Bottom of the lowest band, from local energies, in a hexagonal lattice with plane group p6mm

A particle in the infinite continuum has H = −∇² + V, where

V = −0.4 C₁ − 0.2 C₂ − 0.1 C₃
C₁ = cos x + cos y + cos(x − y)
C₂ = cos 2x + cos 2y + cos(2x − 2y)
C₃ = cos(3x − 2y) + cos(3x − y) + cos(2x − 3y) + cos(2x + y) + cos(x − 3y) + cos(x + 2y)

The coordinates are the phases bᵢ·r of the cell's reciprocal basis, so ∇² = ∂x² + ∂x∂y + ∂y², with energies in units of ħ²b₁²/2m. Reciprocal vectors G = (h, j) have integer entries, and |G|² = h² + hj + j². Bound the least energy E₀, which is measured from V's mean.

Bounds are rounded outwards (lower ones down, upper ones up). Percentages come from the printed numbers.

Term by term, V ≥ v = −(0.4×3 + 0.2×3 + 0.1×6) = −2.4. To improve on E₀ ≥ −2.4, write H = (∇ + ∇S)†·(∇ + ∇S) + ε, with S real and periodic. Here ε = V + ∇²S − |∇S|² is the local energy of exp(−S). The first term is nonnegative and annihilates exp(−S), so min ε ≤ E₀ ≤ max ε (Barta).

Build S from C₁, C₂ and C₃. Each symmetrized wave C below has −∇²C = tC, so its coefficient in ∇Cᵢ·∇Cⱼ is that in CᵢCⱼ times (tᵢ + tⱼ − t)/2.

wave | t | size at most
C₁ | 1 | 3
C₂ | 4 | 3
C₃ | 7 | 6
C₄ = cos(2x − y) + cos(x − 2y) + cos(x + y) | 3 | 3
C₅ = cos 3x + cos 3y + cos(3x − 3y) | 9 | 3
C₆ = cos(4x − 2y) + cos(2x − 4y) + cos(2x + 2y) | 12 | 3
C₇ = cos(4x − 3y) + cos(4x − y) + cos(3x − 4y) + cos(3x + y) + cos(x − 4y) + cos(x + 3y) | 13 | 6
C₈ = cos 4x + cos 4y + cos(4x − 4y) | 16 | 3
C₉ = cos(5x − 3y) + cos(5x − 2y) + cos(3x − 5y) + cos(3x + 2y) + cos(2x − 5y) + cos(2x + 3y) | 19 | 6
C₁₀ = cos(5x − 4y) + cos(5x − y) + cos(4x − 5y) + cos(4x + y) + cos(x − 5y) + cos(x + 4y) | 21 | 6
C₁₁ = cos 5x + cos 5y + cos(5x − 5y) | 25 | 3
C₁₂ = cos(6x − 3y) + cos(3x − 6y) + cos(3x + 3y) | 27 | 3
C₁₃ = cos(6x − 4y) + cos(6x − 2y) + cos(4x − 6y) + cos(4x + 2y) + cos(2x − 6y) + cos(2x + 4y) | 28 | 6

C₁² = 3/2 + C₁ + C₄ + (1/2) C₂, so |∇C₁|² = 3/2 + (1/2) C₁ − (1/2) C₄ − (1/2) C₂
C₁C₂ = (1/2) C₁ + C₄ + (1/2) C₃ + (1/2) C₅, so ∇C₁·∇C₂ = C₁ + C₄ − (1/2) C₃ − C₅
C₁C₃ = C₄ + C₂ + (1/2) C₃ + C₅ + C₆ + (1/2) C₇, so ∇C₁·∇C₃ = (5/2) C₄ + 2 C₂ + (1/4) C₃ − (1/2) C₅ − 2 C₆ − (5/4) C₇
C₂² = 3/2 + C₂ + C₆ + (1/2) C₈, so |∇C₂|² = 6 + 2 C₂ − 2 C₆ − 2 C₈
C₂C₃ = C₁ + C₄ + C₅ + (1/2) C₇ + (1/2) C₉ + (1/2) C₁₀, so ∇C₂·∇C₃ = 5 C₁ + 4 C₄ + C₅ − (1/2) C₇ − 2 C₉ − (5/2) C₁₀
C₃² = 3 + C₁ + C₄ + C₃ + C₆ + C₈ + C₁₀ + C₁₁ + C₁₂ + (1/2) C₁₃, so |∇C₃|² = 21 + (13/2) C₁ + (11/2) C₄ + (7/2) C₃ + C₆ − C₈ − (7/2) C₁₀ − (11/2) C₁₁ − (13/2) C₁₂ − (7/2) C₁₃

For S = s₁C₁ + s₂C₂ + s₃C₃, ε has mean −1.5 s₁² − 6 s₂² − 21 s₃², and its terms include C₁ times −0.4 − s₁ − 0.5 s₁² − 2 s₁s₂ − 10 s₂s₃ − 6.5 s₃², C₂ times −0.2 − 4 s₂ + 0.5 s₁² − 4 s₁s₃ − 2 s₂² and C₃ times −0.1 − 7 s₃ + s₁s₂ − 0.5 s₁s₃ − 3.5 s₃².

The coefficients −0.4, −0.05 and −1/70 would make ∇²S cancel V. Tuned for a term-by-term estimate, S = −0.33 C₁ − 0.041 C₂ − 0.013 C₃ gives
ε = −0.176985 − 0.1579385 C₁ − 0.002072 C₂ + 0.0017935 C₃ + 0.0007465 C₄ + 0.030284 C₅ + 0.020353 C₆ + 0.011258 C₇ + 0.003531 C₈ + 0.002132 C₉ + 0.0032565 C₁₀ + 0.0009295 C₁₁ + 0.0010985 C₁₂ + 0.0005915 C₁₃.
The waves add up to at most 0.7651 in size, so E₀ ≥ −0.943.

Tuned for the true minimum, S = −0.48 C₁ − 0.018 C₂ − 0.009 C₃ gives
ε = −0.349245 − 0.0546265 C₁ − 0.030728 C₂ − 0.0308035 C₃ + 0.0745785 C₄ + 0.021276 C₅ + 0.017847 C₆ + 0.010962 C₇ + 0.000729 C₈ + 0.000648 C₉ + 0.0010935 C₁₀ + 0.0004455 C₁₁ + 0.0005265 C₁₂ + 0.0002835 C₁₃.
Subdivision proves −0.462 ≤ ε ≤ 0.19 everywhere.

Since min ε is concave in S, it can be maximized numerically, and then proved by subdivision. The listed waves join S in order of their terms' sizes in the last ε above. The shortfall is measured from the upper end of −0.4123183 ≤ E₀ ≤ −0.4123182, which Ritz's method and a Schur complement give in 506 fully symmetric functions (the ground state is positive, so it has that symmetry).

waves in S | rounded coefficients of C₁, C₂, C₃ | E₀ ≥ | relative shortfall | time
C₁, C₂ and C₃ | −0.48, −0.017, −0.009 | −0.4605 | 12% | 19 ms
+ C₄, C₇ | −0.48, −0.020, −0.010 | −0.4262 | 3.4% | 67 ms
+ C₅, C₆, C₁₀ | −0.51, −0.021, −0.012 | −0.4162 | 0.94% | 0.2 s
+ C₈, C₉, C₁₁, C₁₂, C₁₃ | −0.51, −0.022, −0.014 | −0.4135 | 0.29% | 0.6 s
+ 13 more from the previous row's ε | −0.52, −0.022, −0.014 | −0.412332 | 0.0033% | 4.9 s

Add one wave to C₁, C₂ and C₃ and optimize again, for six of the ten others. C₄ with a rounded coefficient of −0.018 gives E₀ ≥ −0.4547 (removing 12% of the shortfall), C₅ with 0.0038 gives −0.4446 (33%), C₆ with 0.0020 gives −0.4510 (20%), C₇ with 0.0014 gives −0.4262 (71%), C₉ with 0.00047 gives −0.4468 (28%) and C₁₀ with 0.00039 gives −0.4535 (15%).

Second-order perturbation theory gives −0.4²×(3/2)/1 − 0.2²×(3/2)/4 − 0.1²×3/7 ≈ −0.2593, which is provably too high, by about 37% of |E₀|.